Three strictly correlated electrons in a row of two Gaussian dots

On a continuous line, the density ρ is a sum of normalized peaks, with weights 1.1 for exp(−2x²) and 1.9 for exp(−0.5(x − 3)²). Pairs at distance d repel with w = 1/(d + 1). V is the least mean repulsion of any plan, a joint distribution of the three positions with density ρ.

Bounds on the repulsion are rounded outwards (lower ones down, upper ones up), but the terms of a sum to the nearest. Gaps come from the printed numbers.

Let N(x) be the mean number to the left of x. For falling, convex w, Seidl's plan is optimal (Colombo, De Pascale and Di Marino): draw t uniformly from (0, 1), and put the electrons where N(x) = t, t + 1 and t + 2. It keeps the count in every interval as steady as whole numbers allow. Here the electrons' territories meet at x = 0.62 and 2.93.

To bound its energy, cut t into K equal slices. Since w is convex, a pair's mean repulsion in a slice is at least w at its mean distance (Jensen), and at most the chord of w there, drawn across all distances that the positions' ranges allow (w at the least, if they are unbounded). For K = 5, with the chords from unrounded positions:
t | ranges of the positions | mean positions | repulsion ≥ | ≤
0 to 0.2 | −∞ to −0.46, 0.62 to 1.39, 2.93 to 3.20 | −0.727, 0.957, 3.066 | 0.3726 + 0.2086 + 0.3216 ≥ 0.902 | 1.040
0.2 to 0.4 | −0.46 to −0.18, 1.39 to 2.00, 3.20 to 3.48 | −0.307, 1.731, 3.337 | 0.3292 + 0.2153 + 0.3837 ≥ 0.928 | 0.948
0.4 to 0.6 | −0.18 to 0.05, 2.00 to 2.37, 3.48 to 3.80 | −0.060, 2.191, 3.636 | 0.3076 + 0.2129 + 0.4090 ≥ 0.929 | 0.942
0.6 to 0.8 | 0.05 to 0.29, 2.37 to 2.66, 3.80 to 4.25 | 0.17, 2.52, 4.01 | 0.2985 + 0.2066 + 0.4016 ≥ 0.906 | 0.919
0.8 to 1 | 0.29 to 0.62, 2.66 to 2.93, 4.25 to ∞ | 0.444, 2.800, 4.731 | 0.2980 + 0.1891 + 0.3412 ≥ 0.828 | 0.948

Averaging over the slices, with the last upper bound standing for V in gap/V:
K | V ≥ | V ≤ | gap/V | time
1 | 0.893 | 2.303 | 157% | 0.01 s
2 | 0.894 | 1.212 | 35% | 0.01 s
5 | 0.8986 | 0.9594 | 6.8% | 0.02 s
20 | 0.9002 | 0.9066 | 0.71% | 0.06 s
100 | 0.90049 | 0.90116 | 0.074% | 0.3 s
500 | 0.900526 | 0.900614 | 0.0098% | 2 s

The dual certificate is the Kantorovich potential u, whose slope at x is the leftward force from the other electrons when one is at x. With u(−∞) = 0, uncertified and from unrounded positions:
x | ρ | N(x) | the others | u′ | u
−1 | 0.12 | 0.025 | 0.7, 3.0 | 0.179 | 0.583
−0.5 | 0.53 | 0.175 | 1.3, 3.2 | 0.176 | 0.677
0 | 0.89 | 0.553 | 2.3, 3.7 | 0.137 | 0.753
0.5 | 0.57 | 0.937 | 2.9, 4.8 | 0.124 | 0.818
1 | 0.22 | 1.118 | −0.6, 3.1 | −0.041 | 0.815
1.5 | 0.26 | 1.225 | −0.4, 3.2 | 0.016 | 0.809
2 | 0.46 | 1.401 | −0.2, 3.5 | 0.063 | 0.830
2.5 | 0.67 | 1.686 | 0.2, 4.0 | 0.074 | 0.866
3 | 0.76 | 2.050 | −0.8, 0.8 | −0.137 | 0.877
3.5 | 0.67 | 2.414 | −0.2, 2.0 | −0.210 | 0.788
4 | 0.46 | 2.699 | 0.2, 2.5 | −0.205 | 0.682
4.5 | 0.25 | 2.873 | 0.4, 2.8 | −0.172 | 0.588
5 | 0.10 | 2.957 | 0.5, 2.9 | −0.136 | 0.511
5.5 | 0.033 | 2.988 | 0.6, 2.9 | −0.107 | 0.450

Moving the peaks, with their shapes fixed (K = 200):
centres | V ≥ | V ≤
0, 1.5 | 1.19414 | 1.19454
0, 2.25 | 1.02640 | 1.02671
0, 4.5 | 0.74911 | 0.74938
0, 6 | 0.66595 | 0.66624